OH⁸⁺ at a bond length of 2.5, 5gσ state: a lower bound for an excited state, by cutting at its nodes

An electron moves around two fixed nuclei on the z axis: A, of charge 8, at z = −1.25, and B, of charge 1, at z = 1.25. Its distances are a from A and b from B. In atomic units, without the constant Coulomb energy between A and B,
  H = −∇²/2 + V, with V = −8/a − 1/b.
Use the prolate spheroidal coordinates λ = 2(a + b)/5 and μ = 2(a − b)/5, and let p = λ² − μ², so that λ ≥ 1, −1 ≤ μ ≤ 1 and V = 28μ/(5p) − 36λ/(5p). The eigenfunctions with angular momentum 0 about the axis can be taken to be a function of λ times a function of μ. E is the energy of the one with no nodes in λ and four nodes in μ, named here by its united-atom limit. Numerically, E ≈ −1.76770 (computed). The task is to prove E ≥ −1.775 without a basis set.

On functions of λ and μ, 3.125p(H + 1.775) acts as the sum of
  L = −(λ² − 1)∂²/∂λ² − 2λ∂/∂λ + 5.546875λ² − 22.5λ and
  M = −(1 − μ²)∂²/∂μ² + 2μ∂/∂μ + 17.5μ − 5.546875μ².
Let F be L's eigenvalue with no nodes, and G be M's with four nodes. If −1.775 is replaced by a higher energy, F + G falls, because p > 0, and it vanishes at E. So the claim is that F + G ≥ 0. Numerically F ≈ −19.0727 and G ≈ 19.1381, so the two lower bounds can afford to lose 0.0654 between them.

To bound an eigenvalue with n nodes, cut the range at any n points. Vanishing there is n conditions, so by the min–max principle the eigenvalue is at least the lowest of the pieces' own lowest eigenvalues, for functions that vanish at the cuts. Nothing is lost if the cuts are at the true nodes. By Barta's inequality, a piece's lowest eigenvalue is at least the infimum of w = Lφ/φ, or Mφ/φ, for any smooth φ that is positive inside it. Take φ to be exp(−S) times a factor that vanishes at the cuts, with separate coefficients in S on each piece. Each round works on one variable, and first tries moving its cuts, if any are free to move. If there are none, or that wins back too little of the loss, it adds a term instead. The terms to try are drawn at random from a short list, with some constants sized from the computed mean of λ. They are judged by the total over the pieces, since moving the cuts can share out a gain. Optimized values are only computed. The losses come from the printed numbers, as does the final percentage, which is rounded up.

λ needs no cut.
On λ ≥ 1, with φ = exp(−αλ),
  w = −α²(λ² − 1) + (2α − 22.5)λ + 5.546875λ².
The best choice is α ≈ 0.633, for which inf w ≈ −21.50.

First cut μ at the nodes of the united atom's spherical harmonic, μ = −0.86, −0.34, 0.34 and 0.86.
On −1 ≤ μ ≤ −0.86, with φ = (−0.86 − μ) exp(−αμ),
  w = −α²(1 − μ²) + (17.5 − 2α)μ − 5.546875μ² − 2α(1 − μ²)/(−0.86 − μ) − 2μ/(−0.86 − μ).
The best choice is α ≈ 3.21, for which inf w ≈ −2.4.
On −0.86 ≤ μ ≤ −0.34, with φ = (0.86 + μ)(−0.34 − μ) exp(−αμ),
  w = −α²(1 − μ²) + (17.5 − 2α)μ − 5.546875μ² − (−2 + 2.4μ + 6μ²)/((0.86 + μ)(−0.34 − μ)) + 2α(1 − μ²)(−1.2 − 2μ)/((0.86 + μ)(−0.34 − μ)).
The best choice is α ≈ 2.17, for which inf w ≈ 6.0.
On −0.34 ≤ μ ≤ 0.34, with φ = (0.34 + μ)(0.34 − μ) exp(−αμ),
  w = −α²(1 − μ²) + (17.5 − 2α)μ − 5.546875μ² − (6μ² − 2)/((0.34 + μ)(0.34 − μ)) − 4αμ(1 − μ²)/((0.34 + μ)(0.34 − μ)).
The best choice is α ≈ 0.372, for which inf w ≈ 17.1.
On 0.34 ≤ μ ≤ 0.86, with φ = (0.86 − μ)(μ − 0.34) exp(−αμ),
  w = −α²(1 − μ²) + (17.5 − 2α)μ − 5.546875μ² − (−2 − 2.4μ + 6μ²)/((0.86 − μ)(μ − 0.34)) + 2α(1 − μ²)(1.2 − 2μ)/((0.86 − μ)(μ − 0.34)).
The best choice is α ≈ −1.39, for which inf w ≈ 27.9.
On 0.86 ≤ μ ≤ 1, with φ = (μ − 0.86) exp(−αμ),
  w = −α²(1 − μ²) + (17.5 − 2α)μ − 5.546875μ² + 2α(1 − μ²)/(μ − 0.86) + 2μ/(μ − 0.86).
The best choice is α ≈ −2.69, for which inf w ≈ 31.3.

Round 1. The bounds lose 2.4 on F and 22 on G, so work on G. The lowest piece is −1 ≤ μ ≤ −0.86. A piece's level rises as it shrinks, so adjust the cuts numerically, towards equal bounds. Rounded, the new cuts are at μ = −0.9307, −0.6314, −0.1109 and 0.625, and inf w on the pieces is 17.94, 17.96, 17.95, 17.95 and 17.95.

Round 2. The bounds lose 2.4 on F and 1.2 on G, so work on F. The best S is about 0.6λ, for which w is −15.8, −18.6, −21.2, −14.7 and 51.3 at λ = 1, 1.3, 1.8, 3.2 and 5.8. Try another term in S:
  term | inf w
  λ² | not tried, as it would send w to −∞ for large λ
  1/λ | −19.61
  λ³ | not tried, as it would send w to −∞ for large λ
  ln(1 + λ) | −19.80
Keep 1/λ, so that S = αλ + β/λ.

Round 3. The bounds lose 0.54 on F and 1.2 on G, so work on G. An attempt to move the cuts gains little. The piece whose bound is furthest below its own computed level is −0.6314 ≤ μ ≤ −0.1109, where the best S is about μ, for which w is 107.0, 21.1, 18.1, 22.9 and 61.5 at μ = −0.61, −0.49, −0.37, −0.26 and −0.15. Try another term in S:
  term | inf w on each piece
  μ² | 18.27, 18.70, 20.94, 19.07, 18.16
  1/(2 + μ) | 18.26, 18.55, 21.69, 19.47, 18.18
  ln(2 − μ) | 18.27, 18.74, 20.55, 18.78, 18.14
  μ⁴ | 18.26, 18.56, 21.22, 18.22, 18.13
  1/(2 − μ) | 18.27, 18.76, 20.37, 18.66, 18.12
Keep 1/(2 + μ), which has the highest total, so that S = αμ + β/(2 + μ).

Round 4. The bounds lose 0.54 on F and 0.96 on G, so work on G. The lowest piece is 0.625 ≤ μ ≤ 1. A piece's level rises as it shrinks, so adjust the cuts numerically, towards equal bounds. Rounded, the new cuts are at μ = −0.9319, −0.6368, −0.0888 and 0.6572, and inf w on the pieces is 18.984, 18.966, 18.968, 18.975 and 18.971.

Round 5. The bounds lose 0.54 on F and 0.17 on G, so work on F. The best S is about 1.25λ + 2.58/λ, for which w is −19.61, −19.03, −19.37, −16.56 and 25.64 at λ = 1, 1.3, 1.8, 3.2 and 5.8. Try another term in S:
  term | inf w
  ln(1 + λ) | −19.0905
  ln(3 + λ) | −19.2638
  ln(λ) | −19.0980
  1/(3 + λ) | −19.0751
  1/(1 + λ) | −19.1282
Keep 1/(3 + λ), so that S = αλ + β/λ + γ/(3 + λ).

Round 6. The bounds lose 0.0024 on F and 0.17 on G, so work on G. An attempt to move the cuts gains little. The piece whose bound is furthest below its own computed level is −0.0888 ≤ μ ≤ 0.6572, where the best S is about 1.3166μ + 8/(2 + μ), for which w is 32.58, 19.25, 19.05, 19.32 and 19.43 at μ = −0.05, 0.11, 0.28, 0.45 and 0.6. Try another term in S:
  term | inf w on each piece
  ln(2 + μ) | 19.018, 19.222, 19.062, 19.275, 18.992
  1/(2 − μ) | 19.019, 19.238, 19.032, 19.235, 18.989
  ln(1 + μ²) | 19.020, 19.251, 19.037, 19.141, 18.992
Keep ln(2 + μ), which has the highest total, so that S = αμ + β/(2 + μ) + γ ln(2 + μ).

Round 7. The bounds lose 0.0024 on F and 0.15 on G, so work on G. The lowest piece is 0.6572 ≤ μ ≤ 1. A piece's level rises as it shrinks, so adjust the cuts numerically, towards equal bounds. Rounded, the new cuts are at μ = −0.93204, −0.63647, −0.08879 and 0.66139, and inf w on the pieces is 19.105, 19.104, 19.104, 19.104 and 19.104.

The bounds are now about −19.0751 and 19.1040, whose sum is safely positive. So it is enough to prove F ≥ −19.09 and G ≥ 19.09. On each piece, try subsets of the terms, and keep the fewest that leave room for rounding. Round their coefficients one at a time, optimizing the rest again. With these rounded coefficients, each piece's inequality is one for a polynomial on an interval, and is proved by Bernstein subdivision:
  λ ≥ 1: φ = exp(−S) with S = 2.119λ + 1.48/λ + 27/(3 + λ) gives w ≥ −19.09
  −1 ≤ μ ≤ −0.93204: φ = (−0.93204 − μ) exp(−S) with S = 55.76μ − 40.6/(2 + μ) − 90 ln(2 + μ) gives w ≥ 19.09
  −0.93204 ≤ μ ≤ −0.63647: φ = (0.93204 + μ)(−0.63647 − μ) exp(−S) with S = 13.695μ − 10/(2 + μ) − 20 ln(2 + μ) gives w ≥ 19.09
  −0.63647 ≤ μ ≤ −0.08879: φ = (0.63647 + μ)(−0.08879 − μ) exp(−S) with S = 19.32/(2 + μ) + 13.5 ln(2 + μ) gives w ≥ 19.09
  −0.08879 ≤ μ ≤ 0.66139: φ = (0.66139 − μ)(0.08879 + μ) exp(−S) with S = −2.817μ + 32.2/(2 + μ) + 20 ln(2 + μ) gives w ≥ 19.09
  0.66139 ≤ μ ≤ 1: φ = (μ − 0.66139) exp(−S) with S = −5.73μ + 74/(2 + μ) + 40 ln(2 + μ) gives w ≥ 19.09
Hence F + G ≥ 0, and E ≥ −1.775, which is within 0.42% of the computed E.